A wire network of six cells at flux 1/10 per square

· · 1 · ·
2 3 4 5 6

Equal digits mark the unit squares of one cell, and thin wires follow the cells' outlines. With f = 1/10 flux quanta per square, bound the lowest eigenvalue λ of (−i d/ds − a)², where a is the vector potential along a wire and junctions are Kirchhoff. In a superconductor, λ sets the Little–Parks shift of Tc.

Bounds are rounded outwards (lower ones down, upper ones up). Percentages come from the printed bounds.

From the picture's lower left corner, the junctions are at A(1, 1), B(2, 1), C(3, 1), D(4, 1), E(1, 0), F(2, 0), G(3, 0), H(4, 0). A ring of length P whose flux is δ from an integer costs at least (2πδ/P)². Share out each wire's kinetic energy among rings:

cells enclosed | wires | P | flux | level | share | share×level ≥
1 | BC BC′ | 4 | 1/10 | π²/400 | 1/2 | 0.0123
2 | AE AE′ | 4 | 1/10 | π²/400 | 1/2 | 0.0123
3 | AB AE BF EF | 4 | 1/10 | π²/400 | 1/6 | 0.0041
4 | BC BF CG FG | 4 | 1/10 | π²/400 | 1/6 | 0.0041
5 | CD CG DH GH | 4 | 1/10 | π²/400 | 1/6 | 0.0041
6 | DH DH′ | 4 | 1/10 | π²/400 | 1/2 | 0.0123
1, 4 | BC′ BF CG FG | 6 | 1/5 | π²/225 | 1/3 | 0.0146
2, 3 | AB AE′ BF EF | 6 | 1/5 | π²/225 | 1/3 | 0.0146
5, 6 | CD CG DH′ GH | 6 | 1/5 | π²/225 | 1/3 | 0.0146
1, 3, 4, 5 | AB AE BC′ CD DH EF FG GH | 10 | 2/5 | 4π²/625 | 1/6 | 0.0105
2, 3, 4, 5 | AB AE′ BC CD DH EF FG GH | 10 | 2/5 | 4π²/625 | 1/6 | 0.0105
3, 4, 5, 6 | AB AE BC CD DH′ EF FG GH | 10 | 2/5 | 4π²/625 | 1/6 | 0.0105

No wire's shares may exceed 1 in all, and each wire collects share×level from every ring through it. The phase θ is for later.

wire | cells beside it | ℓ | θ = 2πf∫x dy | share used | cost per probability
AB | 3 | 1 | 0 | 1 | 0.0041 + 0.0146 + 0.0105 + 0.0105 + 0.0105 = 0.0502
AE | 2, 3 | 1 | −π/5 | 1 | 0.0123 + 0.0041 + 0.0105 + 0.0105 = 0.0374
AE′ | 2 | 3 | 0 | 1 | 0.0123 + 0.0146 + 0.0105 = 0.0374
BC | 1, 4 | 1 | 0 | 1 | 0.0123 + 0.0041 + 0.0105 + 0.0105 = 0.0374
BC′ | 1 | 3 | −π/5 | 1 | 0.0123 + 0.0146 + 0.0105 = 0.0374
BF | 3, 4 | 1 | −2π/5 | 1 | 0.0041 + 0.0041 + 0.0146 + 0.0146 = 0.0374
CD | 5 | 1 | 0 | 1 | 0.0041 + 0.0146 + 0.0105 + 0.0105 + 0.0105 = 0.0502
CG | 4, 5 | 1 | −3π/5 | 1 | 0.0041 + 0.0041 + 0.0146 + 0.0146 = 0.0374
DH | 5, 6 | 1 | −4π/5 | 1 | 0.0041 + 0.0123 + 0.0105 + 0.0105 = 0.0374
DH′ | 6 | 3 | −π | 1 | 0.0123 + 0.0146 + 0.0105 = 0.0374
EF | 3 | 1 | 0 | 1 | 0.0041 + 0.0146 + 0.0105 + 0.0105 + 0.0105 = 0.0502
FG | 4 | 1 | 0 | 1 | 0.0041 + 0.0146 + 0.0105 + 0.0105 + 0.0105 = 0.0502
GH | 5 | 1 | 0 | 1 | 0.0041 + 0.0146 + 0.0105 + 0.0105 + 0.0105 = 0.0502

The cheapest wire bounds the whole, so λ ≥ 0.0374, set by AE, AE′, BC, BC′, BF, CG, DH and DH′. From above, London's trial state has constant modulus. If its phase winds (0, 0, 0, 0, 0, 0) times around the cells, its loop currents 2πj obey Kirchhoff's equations, with lengths as resistances and winding − flux as the source:

4j₁ − j₄ = −1/10
4j₂ − j₃ = −1/10
−j₂ + 4j₃ − j₄ = −1/10
−j₁ − j₃ + 4j₄ − j₅ = −1/10
−j₄ + 4j₅ − j₆ = −1/10
−j₅ + 4j₆ = −1/10

Thus j ≈ (−0.0399, −0.0373, −0.0492, −0.0596, −0.0492, −0.0373), and Σj×(right side) ≈ 0.02725. Times 4π², over the total length 19, this gives λ ≤ 0.05663. The windings (1, 0, 0, 0, 0, 0) give the next-lowest value, 0.4507.

Solving on each wire gives an exact count. The levels below k² number Σ⌊kℓ/π⌋ plus the negative pivots of the Hermitian matrix with diagonal Σ cot kℓ and off-diagonals −Σexp(iθ)/sin kℓ.

Here every kℓ is below π, so only the pivots count.

k | pivots, A to H | count
0.2375 | 9.42, 11.6, 10.9, 7.76, 5.43, 5.49, 5.48, 0.0015 | 0
0.2376 | 9.42, 11.6, 10.9, 7.76, 5.43, 5.49, 5.47, −0.0023 | 1

The count gives 0.056406 ≤ λ ≤ 0.056454. The rings reach 66% of that upper bound, and London's exceeds it by 0.31%.

The three methods at this and other fields:

flux f | rings' bound, best shares | λ | London's bound | windings
1/16 | 0.0147 | 0.0220 to 0.0221 | 0.0222 | (0, 0, 0, 0, 0, 0)
1/10 | 0.0378 | 0.056406 to 0.056454 | 0.0567 | (0, 0, 0, 0, 0, 0)
1/8 | 0.0590 | 0.0879 to 0.0880 | 0.0885 | (0, 0, 0, 0, 0, 0)
3/16 | 0.108 | 0.195 to 0.196 | 0.200 | (0, 0, 0, 0, 0, 0)
1/4 | 0.176 | 0.285 to 0.286 | 0.354 | (0, 0, 0, 0, 0, 0)
3/8 | 0.189 | 0.469 to 0.470 | 0.514 | (0, 0, 0, 1, 0, 0)
1/2 | 0.308 | 0.469 to 0.470 | 0.566 | (0, 1, 0, 1, 0, 1)